The equation of state of the mass-imbalanced Hubbard model on the chain

Spin-½ electrons move on an infinite one-dimensional lattice. The bonds are j–(j+1). Each site has two bonds.

  H = Σ_bonds [−t↑ T↑_ij − t↓ T↓_ij] + Σ_sites U d_i,

with T↑_ij = c†_i↑ c_j↑ + h.c., T↓_ij = c†_i↓ c_j↓ + h.c., n_i = n_i↑ + n_i↓ and d_i = n_i↑ n_i↓. Here t↑ = 1, t↓ = 0.2 and U = 10. Let e(n) be the ground-state energy per site at n electrons per site. What do bounds on it prove about the chemical potential, the charge gap at n = 1 and phase separation?

Bounds are rounded outwards (lower ones down, upper ones up), and the lines' intercepts down; a tiny safety margin can shift even round values. Percentages come from the printed numbers.

Lower bounds come from Anderson's argument. In a symmetry-averaged state equivalent terms have equal means, so one cell of H − μ Σ n_i has the same mean as any cluster operator h with the same total coefficient for each type of term. That mean is at least the lowest level of h over all particle numbers. The coefficients are optimized on the sites 0 1 2 3, and then on 0 1 2 3 4 5 6, there with T_ij and S_i·S_j allowed on further pairs (T_ij = Σ_σ (c†_iσ c_jσ + h.c.) and S_i the spin at i), in 3 s a point. Upper bounds are from matrix-product states of bond dimension up to 56. The gap between the two is given relative to the energy that the upper bound gains over uncorrelated sites, filled at random so as to minimize just the on-site terms.

At n = 1, with sites numbered from 1 as listed, the coefficients on four sites, at μ = 5, round to
  h = −0.1(T↓_12 + T↓_34)/2 − 0.1 T↓_23 − 0.5(T↑_12 + T↑_34)/2 − 0.5 T↑_23 + 0.11(d_1 + d_4)/2 + 9.89(d_2 + d_3)/2 − 0.06(n_1 + n_4)/2 − 4.94(n_2 + n_3)/2.
With 0, 1, 2, … electrons the lowest levels are about 0.00, −2.99, −5.04, −5.087, −5.116, −5.092, −5.05, −3.00, 0.00. The proved minimum gives e ≥ −5.1157 + 5 = −0.1157.

The table's other lower bounds, including all those on 7 sites, come from separate certificates that are not shown. Unless stated otherwise, what follows uses the better lower bound in each row. Each certificate holds at every density, as a line of slope μ below e(n).
n | lower bound, 4 sites | lower bound, 7 sites | upper bound | uncorrelated sites | gap | the better bound's line
1/4 | −0.5001 | −0.4620 | −0.4501 | 0 | 2.6% | −0.0793 − 1.531n
1/3 | −0.5899 | −0.5659 | −0.5513 | 0 | 2.6% | −0.2386 − 0.982n
1/2 | −0.7072 | −0.6533 | −0.6366 | 0 | 2.6% | −0.6533
2/3 | −0.5899 | −0.5659 | −0.5513 | 0 | 2.6% | −1.2206 + 0.982n
3/4 | −0.5001 | −0.4654 | −0.4501 | 0 | 3.4% | −1.5064 + 1.388n
1 | −0.1157 | −0.1096 | −0.1086 | 0 | 0.92% | −5.1106 + 5.001n
5/4 | 1.9999 | 2.0346 | 2.1299 | 2.5000 | 26% | −8.7304 + 8.612n
Exactly, e(0) = 0 and e(2) = 10.

Since e is convex, its slopes on either side of n lie between those of any chords to a lower and a higher density. The best chords give:
  n = 1/4: μ ≥ (−0.4620 − 0)/0.25 ≥ −1.85 and μ ≤ (−0.5513 + 0.4620)/(1/12) ≤ −1.07
  n = 1/3: μ ≥ (−0.5659 + 0.4501)/(1/12) ≥ −1.39 and μ ≤ (−0.6366 + 0.5659)/(1/6) ≤ −0.42
  n = 1/2: μ ≥ (−0.6533 + 0.5513)/(1/6) ≥ −0.62 and μ ≤ (−0.5513 + 0.6533)/(1/6) ≤ 0.62
  n = 2/3: μ ≥ (−0.5659 + 0.6366)/(1/6) ≥ 0.42 and μ ≤ (−0.1086 + 0.5659)/(1/3) ≤ 1.38
  n = 3/4: μ ≥ (−0.4654 + 0.5513)/(1/12) ≥ 1.03 and μ ≤ (−0.1086 + 0.4654)/0.25 ≤ 1.43
  n = 1: μ ≥ (−0.1096 + 0.4501)/0.25 ≥ 1.36 and μ ≤ (2.1299 + 0.1096)/0.25 ≤ 8.96
  n = 5/4: μ ≥ (2.0346 + 0.1086)/0.25 ≥ 8.57 and μ ≤ (10 − 2.0346)/0.75 ≤ 10.63
The charge gap at n = 1, the jump of the slope, is at most 8.96 − 1.36 = 7.6. Chords cannot show that it is positive.

If two densities coexist, e is linear between them. That rules out these pairs, and any that enclose them:
  0 and 1/3: mixed with weights 1/4 and 3/4, they have energy at least −0.4245, but e(1/4) ≤ −0.4501;
  1/4 and 1/2: mixed with weights 2/3 and 1/3, they have energy at least −0.5258, but e(1/3) ≤ −0.5513;
  1/3 and 2/3: mixed with weights 1/2 and 1/2, they have energy at least −0.5659, but e(1/2) ≤ −0.6366;
  1/2 and 3/4: mixed with weights 1/3 and 2/3, they have energy at least −0.5281, but e(2/3) ≤ −0.5513;
  3/4 and 5/4: mixed with weights 1/2 and 1/2, they have energy at least 0.7846, but e(1) ≤ −0.1086;
  1 and 2: mixed with weights 3/4 and 1/4, they have energy at least 2.4178, but e(5/4) ≤ 2.1299.

At a given μ the density minimizes e − μn. A line a + sn and a trial value Φ of e − μn then require a + (s − μ)n ≤ Φ.
  At μ = 0.5 the state with n = 1/2 reaches −0.8866, so n ≥ (−0.8866 + 0.6533)/(0 − 0.5) ≥ 0.46 and n ≤ (−0.8866 + 1.2206)/(0.982 − 0.5) ≤ 0.70.
  At μ = 2.5 the state with n = 1 reaches −2.6086, so n ≥ (−2.6086 + 1.5064)/(1.388 − 2.5) ≥ 0.99 and n ≤ (−2.6086 + 5.1106)/(5.001 − 2.5) ≤ 1.01.
  At μ = 4.5 the state with n = 1 reaches −4.6086, so n ≥ (−4.6086 + 1.5064)/(1.388 − 4.5) ≥ 0.99 and n ≤ (−4.6086 + 5.1106)/(5.001 − 4.5) ≤ 1.01.
  At μ = 6.5 the state with n = 1 reaches −6.6086, so n ≥ (−6.6086 + 5.1106)/(5.001 − 6.5) ≥ 0.99 and n ≤ (−6.6086 + 8.7304)/(8.612 − 6.5) ≤ 1.01.